Ising model on the layered tetragonal lattice, with J₁, J₂, J₅ and h

The infinite layered tetragonal lattice consists of the integer points (x, y, z), with metric R² = 2x² + 2y² + 3z². Each site has a spin σ = ±1, and H = Σ J σᵢσⱼ − Σ h σᵢ, counting each pair once, with couplings labelled by symmetry class.

class | R² | example | pairs per site
1 | 2 | (0,0,0) to (1,0,0) | 2
2 | 3 | (0,0,0) to (0,0,1) | 1
5 | 7 | (0,0,0) to (1,1,1) | 4

Bound the ground-state energy per site, E₀, for (J₁, J₂, J₅, h) = (4, −4, 2, 17), (3, 2, −1, 11) and (−5, 2, −2, 2).

With spatial averages M = ⟨σ⟩ and C = ⟨σᵢσⱼ⟩, the energy per site is E = 2J₁C₁ + J₂C₂ + 4J₅C₅ − hM. An inequality that holds in every state of a small cluster can be averaged over all the cluster's symmetry images. That makes it a linear constraint on these moments in any configuration, periodic or not. Below, a, b, c, … are the values on a cluster's sites, in order, and brackets give the classes of their pairs. Each step adds a constraint that the last optimum violates, and minimizes E again. The steps were picked from a wider search, with the final certificate known.

For (4, −4, 2, 17), E = −17M + 8C₁ − 4C₂ + 8C₅. Term by term, E ≥ −37 at the moments (M, C₁, C₂, C₅) = (1, −1, 1, −1).
On the pair a (0,0,0), b (1,1,1) [in class 5], L₁ = ⟨(1−a)(1−b)⟩ = 1 − 2M + C₅ ≥ 0. It was −2 at the last optimum; now linear programming gives E ≥ −21 at (1, −1, 1, 1).
On (0,0,0), (1,0,0) [in class 1], L₂ = ⟨(1−a)(1−b)⟩ = 1 − 2M + C₁ ≥ 0. It was −2; now E ≥ −20 at (0, −1, 1, −1).
On the tetrahedron a (0,0,0), b (0,0,1), c (1,1,0), d (1,0,0) [cd, da in class 1; ab in 2; bc in 5], one of a = b, b ≠ c, c ≠ d, d ≠ a must fail. Their failure rates obey (1 − C₂)/2 + (1 + C₅)/2 + 2(1 + C₁)/2 ≥ 1, or L₃ = 2 + 2C₁ − C₂ + C₅ ≥ 0. It was −2; now E ≥ −15 at (1/3, −1/3, 1, −1/3).
On a (0,0,0), b (1,0,0), c (0,1,0), d (0,0,1), e (1,1,1) [ab, ac in 1; ad in 2; bc, de in a further class 3, with R² = 4; bd, be, cd, ce in a further class 4, with R² = 5; ae in 5], ⟨(2a+b+c−d+e−1)²⟩ = 9 − 8M + 8C₁ − 4C₂ + 4C₅ ≥ 1, as the sum is odd, so L₄ = 2 − 2M + 2C₁ − C₂ + C₅ ≥ 0. It was −2/3; now E ≥ −25/2 at (1/2, 0, 1, 0).
The certificate is E + 25/2 = (17/4)L₁ + (1/2)L₂ + (15/4)L₄ + (1/4)(1 − C₂), in which no term is negative. From above, a search of periodic cells suggests σ = −1 only at (0,0,0), with periods (0,0,1), (2,0,0), (0,2,0) (4-site cell). Per cell 4 of 8, 0 of 4 and 8 of 16 pairs are antiparallel, which matches the optimum, so E₀ = −25/2.
Relative to the ordering energy (a uniformly random configuration’s energy minus this one’s), 25/2, the gap went 196%, 68%, 60%, 20%, 0, and dropping one constraint reopens it to 68% (L₁), 4.0% (L₂) or 20% (L₄). For general couplings the multipliers are (8J₅ + h − 4J₁)/4 on L₁, (h − 8J₅)/2 on L₂, (4J₁ + 8J₅ − h)/4 on L₄ and (h − 4J₁ − 4J₂ − 8J₅)/4 on (1 − C₂). Varying h alone, the proof holds for 16 ≤ h ≤ 32. Below 16 the structure is beaten by σ = −1 only where x + y + z ≡ 0 mod 2 (2-site cell), with moments (0, −1, −1, −1). Above 32 it is beaten by σ = +1 everywhere, with moments (1, 1, 1, 1).

For (3, 2, −1, 11), E = −11M + 6C₁ + 2C₂ − 4C₅. With L₁ to L₄, E ≥ −12 at (0, −1, −1, 1).
On the tetrahedron a (1,1,0), b (0,0,1), c (0,0,0), d (1,0,0) [cd, da in 1; bc in 2; ab in 5], one of a = b, b ≠ c, c ≠ d, d ≠ a must fail. Their failure rates obey (1 − C₅)/2 + (1 + C₂)/2 + 2(1 + C₁)/2 ≥ 1, or L₅ = 2 + 2C₁ + C₂ − C₅ ≥ 0. It was −2; now E ≥ −23/2 at (1/2, 0, −1, 1).
On (0,0,0), (0,0,1) [in class 2], L₆ = ⟨(1−a)(1−b)⟩ = 1 − 2M + C₂ ≥ 0. It was −1; now E ≥ −31/3 at (1/3, −1/3, −1/3, 1).
On the sites of L₄, ⟨(2a+b+c+d−e−1)²⟩ = 9 − 8M + 8C₁ + 4C₂ − 4C₅ ≥ 1, so L₇ = 2 − 2M + 2C₁ + C₂ − C₅ ≥ 0. It was −2/3; now E ≥ −19/2 at (1/2, 0, 0, 1).
The certificate is E + 19/2 = (7/2)L₂ + (3/4)L₆ + (5/4)L₇ + (11/4)(1 − C₅). Take σ = −1 only at (0,0,0), with periods (1,1,1), (1,−1,1), (−1,1,1) (4-site cell). Per cell 4 of 8, 2 of 4 and 0 of 16 pairs are antiparallel, which matches the optimum, so E₀ = −19/2.
Relative to the ordering energy, 19/2, the gap went 26%, 21%, 8.8%, 0, and dropping one constraint reopens it to 37% (L₂), 16% (L₆) or 8.8% (L₇). As C₁ = −(1/2)L₆ + (1/2)L₇ − (1/2)(1 − C₅), any configuration within ε of E₀ has −(2/3)ε ≤ C₁ ≤ (2/5)ε.

For (−5, 2, −2, 2), E = −2M − 10C₁ + 2C₂ − 8C₅. With L₁ to L₇, E ≥ −20 at (0, 1, −1, 1).
On the tetrahedron a (0,0,0), b (1,0,0), c (1,1,0), d (0,0,1) [ab, bc in 1; da in 2; cd in 5], one of a = b, b = c, c = d, d ≠ a must fail. Their failure rates obey 2(1 − C₁)/2 + (1 − C₅)/2 + (1 + C₂)/2 ≥ 1, or L₈ = 2 − 2C₁ + C₂ − C₅ ≥ 0. It was −2; now E ≥ −18 at (1, 1, 1, 1).
The certificate is E + 18 = L₆ + L₈ + 8(1 − C₁) + 7(1 − C₅). Take σ = +1 everywhere. Per cell 0 of 2, 0 of 1 and 0 of 4 pairs are antiparallel, which matches the optimum, so E₀ = −18.
Relative to the ordering energy, 18, the gap went 11%, 0, and dropping one constraint reopens it to 11% (L₈). Dropping just L₆ costs nothing. For general couplings the multipliers are h/2 on L₆, (2J₂ − h)/2 on L₈, h − 2J₁ − 2J₂ on (1 − C₁) and (h − 2J₂ − 8J₅)/2 on (1 − C₅). Varying h alone, the proof holds for 0 ≤ h ≤ 4.

The searches whose results were kept took 0.7 s.